One electron on the bare nuclei of C₃H₈SSi (SMILES [SiH3]C1(S)CC1)

The 13 nuclei of C₃H₈SSi are fixed by this idealized Z-matrix, in bohr and degrees:
Si1
C2 Si1 3.6
S3 C2 3.3 Si1 114
C4 C2 2.85 Si1 117 S3 145
C5 C4 2.85 C2 60 Si1 105
H6 Si1 2.8 C2 110 S3 175
H7 Si1 2.8 C2 110 S3 60
H8 Si1 2.8 C2 111 S3 −65
H9 S3 2.55 C2 98 Si1 −70
H10 C4 2.05 C2 119 C5 105
H11 C4 2.05 C2 120 C5 −105
H12 C5 2.05 C2 120 C4 105
H13 C5 2.05 C2 119 C4 −105
One nonrelativistic electron in ℝ³ has H = −½Δ − Σ Zᵢ/rᵢ in atomic units. We enclose the deepest levels of this ion, C₃H₈SSi⁵⁵⁺.

Bounds are rounded outwards (lower ones down, upper ones up). Percentages come from the printed numbers.

Near a nucleus Z, the other 12 attract by Φ + U₁ + U₂ + …, where the multipole Uₗ has the angular mean square (Mₗrˡ)²/(2l+1), so M₁ is the field. Its 1s level should be near e = −Z²/2 − Φ. Distances are shown rounded, but all sums use them unrounded.
Si1: Φ = 6/3.6 + 16/5.79 + 6/5.51 + 6/5.46 + 3×1/2.8 + 1/6.14 + 1/7.31 + 1/5.69 + 1/5.61 + 1/7.25 ≈ 8.480, so e ≈ −106.480. The fields, 0.48 from S3, 0.46 from C2, 0.20 from C5, 0.20 from C4 and 8 more, combine to M₁ = 1.19; M₂ = 0.191 and M₃ = 0.072.
S3: Φ = 14/5.79 + 6/3.3 + 6/5.30 + 6/5.37 + 1/8.16 + 1/6.55 + 1/6.68 + 1/2.55 + 1/5.55 + 1/7.04 + 1/7.13 + 1/5.66 ≈ 7.942, so e ≈ −135.942. The fields, 0.55 from C2, 0.42 from Si1, 0.21 from C4, 0.21 from C5 and 8 more, combine to M₁ = 1.38; M₂ = 0.241 and M₃ = 0.068.

Cutting space into disjoint balls and their exterior, with Neumann conditions, lowers every level. For a nucleus alone in a ball of radius d, the slopes of hydrogen's regular s and p solutions at Zd give floors, in units of Z²: S (d = 0.9) has its first two levels above −0.501×256 and −0.127×256; Si (d = 1) has its first two levels above −0.501×196 and −0.127×196; C (d = 0.7) has no level under −0.522×36; H (d = 0.6) has no level under −2.557. In S3's ball the others attract by at most Σ Z/(distance − 0.9) ≈ 14/4.89 + 6/2.4 + 6/4.40 + 6/4.47 + 1/7.26 + 1/5.65 + 1/5.78 + 1/1.65 + 1/4.65 + 1/6.14 + 1/6.23 + 1/4.76, which rounds up to 10.0. The exterior's potential is harmonic, so it is lowest on some ball's surface. For each ball, here are that attraction, the floors under its first two levels, and the floor under the potential on its surface.
ball | others | first | second | surface
Si1 | 11.0 | −109.2 | −35.9 | −25.0
C2 | 18.7 | −37.5 | – | −27.3
S3 | 10.0 | −138.3 | −42.6 | −27.8
C4, C5 | 14.7 | −33.5 | – | −23.3
H9 (the worst H) | 15.5 | −18.1 | – | −17.2
So at most 2 levels lie under ρ = −42.6, set by S3's second level, and the ground energy is at least −138.3, against −1568 for the united atom. The balls tried give no ρ a full hartree above the 1s levels of C, so those aren't enclosed.

With that count, Temple's lower bound lies about σ²/(−42.6 − e) under the energy of a trial function with variance σ². A plain 1s has σ² ≈ M₁²/Z² + 9M₂²/2Z⁴ + 45M₃²/Z⁶. The factor 1 + Σ Uₗ(1/(lZ²) + r/((l+1)Z)), over l ≤ L, cancels those multipoles and gains about 9M₁²/4Z⁴ + 15M₂²/2Z⁶ + 525M₃²/8Z⁸.
Si1: σ² ≈ 1.19²/196 + 0.191²/8537 + 0.072²/167323 ≈ 0.0072, and with every remainder bounded it is at most 0.0072, costing 0.0072/63.9 = 0.00011. Polarizing gains 8.3×10⁻⁵ + 3.6×10⁻⁸ + 2.3×10⁻¹⁰, and leaves σ² ≤ 5.0×10⁻⁶, 8.3×10⁻⁸, 4.9×10⁻⁸ for L = 1, 2, 3.
S3: σ² ≈ 1.38²/256 + 0.241²/14564 + 0.068²/372827 ≈ 0.0074, and with every remainder bounded it is at most 0.0075, costing 0.0075/93.3 = 8.0×10⁻⁵. Polarizing gains 6.5×10⁻⁵ + 2.6×10⁻⁸ + 7.1×10⁻¹¹, and leaves σ² ≤ 4.5×10⁻⁶, 4.5×10⁻⁸, 3.1×10⁻⁸ for L = 1, 2, 3.

Lehmann's method treats the 2 functions together: if (H−λ)(H−ρ) is negative on the span of m of them, m levels lie between λ and ρ. Terms between sites are bounded by Cauchy–Schwarz. This and Ritz's upper bounds take 0.2 s of interval arithmetic. The table has each level's enclosure without polarization, its widths before rounding as L grows, and the best enclosure.
level | near | L=0 | widths at L=1, 2, 3 | best | width/Φ
1 | S3 | [−135.942381, −135.942300] | 5×10⁻⁸, 4×10⁻¹⁰, 3×10⁻¹⁰ | [−135.942365536, −135.942365535] | 1×10⁻⁸%
2 | Si1 | [−106.48005, −106.47992] | 8×10⁻⁸, 1×10⁻⁹, 7×10⁻¹⁰ | [−106.480011495, −106.480011493] | 2×10⁻⁸%

To more digits Si1's e is in [−106.4799292, −106.4799291], so level 2 lies between 8.22×10⁻⁵ and 8.24×10⁻⁵ below it. The balls' −138.3 was 1.7% too low.